The ground-state spin of Fe₈ as a pair of butterflies linked at the bodies

All 8 sites are Fe³⁺ (s = 5/2). H = Σ J Sᵢ·Sⱼ over 12 bonds (model values, cm⁻¹):
J = 60 on 1–3, 1–4, 2–3, 2–4, 5–7, 5–8, 6–7, 6–8
J = 30 on 1–2, 5–6
J = 20 on 1–5, 2–6
Without diagonalizing, which total spin from 0 to 20 has the least energy E(S)? M is the total Sᶻ.

Bounds are rounded outwards (lower ones down, upper ones up). Differences and the percentage come from the printed bounds.

Lieb–Mattis fails on the loop 1–2–3–1, with its 3 antiferromagnetic bonds. A best collinear state turns 3, 4, 5, 6 down and frustrates 1–2, 5–6, for an energy −3625 + 2×375 = −2875 and |M| = 0.

S(A) sums the spins on the sites A, and a ⊗ b → c gives the sizes of two spins and of their sum. In a coupled state Sᵢ acts as gᵢS(A) (projection theorem), with g = 1 at first. Joining A to B adds the energy K times the product S(A)·S(B), where K = Σ J gᵢgⱼ over the bonds between them:
  Align S(3,4) to 5: g = 1/2.
  Align S(7,8) to 5: g = 1/2.
  S₁ with S(3,4), 5/2 ⊗ 5 → 5/2: product (8.75 − 8.75 − 30)/2 = −15, K = 2×60×(1/2) = 60, energy −900; g scales by (8.75 − 15)/8.75 = −5/7 and 12/7.
  S(1,3,4) with S₆, 5/2 ⊗ 5/2 → 5: product (30 − 8.75 − 8.75)/2 = 6.25, K = 0, energy 0; g scales by 1/2 and 1/2.
  S(1,3,4,6) with S₂, 5 ⊗ 5/2 → 5/2: product (8.75 − 30 − 8.75)/2 = −15, K = 30×(−5/14) + 2×60×(3/7) + 20×(1/2) = 355/7, energy −5325/7; g scales by (30 − 15)/8.75 = 12/7 and −5/7.
  S(1,2,3,4,6) with S₅, 5/2 ⊗ 5/2 → 5: product (30 − 8.75 − 8.75)/2 = 6.25, K = 20×(−30/49) + 30×(6/7) = 660/49, energy 4125/49; g scales by 1/2 and 1/2.
  S(1…6) with S(7,8), 5 ⊗ 5 → 0: product (0 − 30 − 30)/2 = −30, K = 2×60×(1/2)×(1/2) + 2×60×(3/7)×(1/2) = 390/7, energy −11700/7.
So min E ≤ −900 − 5325/7 + 4125/49 − 11700/7 < −3247.9, with S = 0. A matrix-product state certifies E(0) ≤ −3373. Any sector with a lower bound above that is out.

Split H − (2565/14)M into solvable pieces, whose minima add up to a lower bound. M′ is a piece's own M:
  20 S₁·S₅ is least at 5/2 ⊗ 5/2 → 0: 20×(−35/4) = −175; likewise S₂·S₆
  (45/7) S₁·S(3,4) − (45/2)M′ is least at 5/2 ⊗ 5 → 5/2: (45/7)×(−15) − (45/2)×(5/2) = −4275/28; likewise S₂·S(3,4), S₅·S(7,8) and S₆·S(7,8)
  (15/2) S(1,2,3)² − (45/2)M′ is least at spin 1/2: (15/2)×(3/4) − (45/2)×(1/2) = −45/8; likewise S(1,2,4)², S(5,6,7)² and S(5,6,8)²
  (270/7) S(1,2)·S(3,4) − (810/7)M′ is least at 5 ⊗ 5 → 2: (270/7)×(−27) − (810/7)×2 = −8910/7; likewise S(5,6)·S(7,8)
Bonds in several pieces get their full J: 2×15 = 30 on 1–2; 270/7 + 15 + 45/7 = 60 on 1–3 (and bonds equivalent by symmetry). The pieces' fields total 810/7 + 3×45/2 = 2565/14 on every site. Subtract the squares' s(s+1) terms, 1575/2. The sum is −2×175 − 4×4275/28 − 4×45/8 − 2×8910/7 − 1575/2 = −30215/7, so at M = S, E(S) ≥ −30215/7 + (2565/14)S. That reaches −3373 at S ≈ 5.15, and excludes S ≥ 6.

A moment bound minimizes ⟨H⟩ requiring only ⟨O†O⟩ ≥ 0 for spin polynomials O of a given degree (at degree 3, scalars and vectors on connected sites), and that S² acts as S(S+1) in the moments used. Optimality adds two facts about a sector's lowest state: ⟨[H, Sᵢ·Sⱼ×Sₖ]⟩ = 0, and ⟨[O, [H, O]]⟩ ≥ 0 for O = Σ c Sᵢ·Sⱼ. Certified bounds on E(S) (costs are for S = 0), with a dash where one wasn't run:
S | multiplets | degree 1 (7 moments, <0.1 s) ≥ | degree 2 (67, <0.1 s) ≥ | + optimality (67, 0.1 s) ≥ | + degree 3 (258, 0.9 s) ≥ | trial ≤
0 | 2666 | −4025.1 | −3379.1 | −3377.7 | −3373.3 | −3373.0
1 | 7700 | −3994.9 | −3348.4 | −3348.0 | −3341.2 | −3340.3
2 | 11,900 | −3934.2 | −3284.6 | – | – | –
3 | 14,875 | −3841.9 | −3186.8 | – | – | –
4 | 16,429 | −3717.3 | −3054.8 | – | – | –
5 | 16,576 | −3559.7 | −2888.5 | – | – | –
The spins not listed are already excluded.

Degree 1 removes none; degree 2 removes S = 1 to 5. E(0) is enclosed to 0.3 cm⁻¹ (0.0089% of 3373). So the ground state has S = 0, as the collinear state suggests. The lowest level of another spin lies between −3341.2 + 3373 = 31.8 and −3340.3 + 3373.3 = 33 cm⁻¹ higher.

Uncertified, symmetrized ⟨Sᵢ·Sⱼ⟩ at S = 0 in the last relaxation (trial state in brackets), for one bond of each symmetry class: 6.20 (6.20) on 1–2, −7.35 (−7.35) on 1–3, −5.37 (−5.38) on 1–5.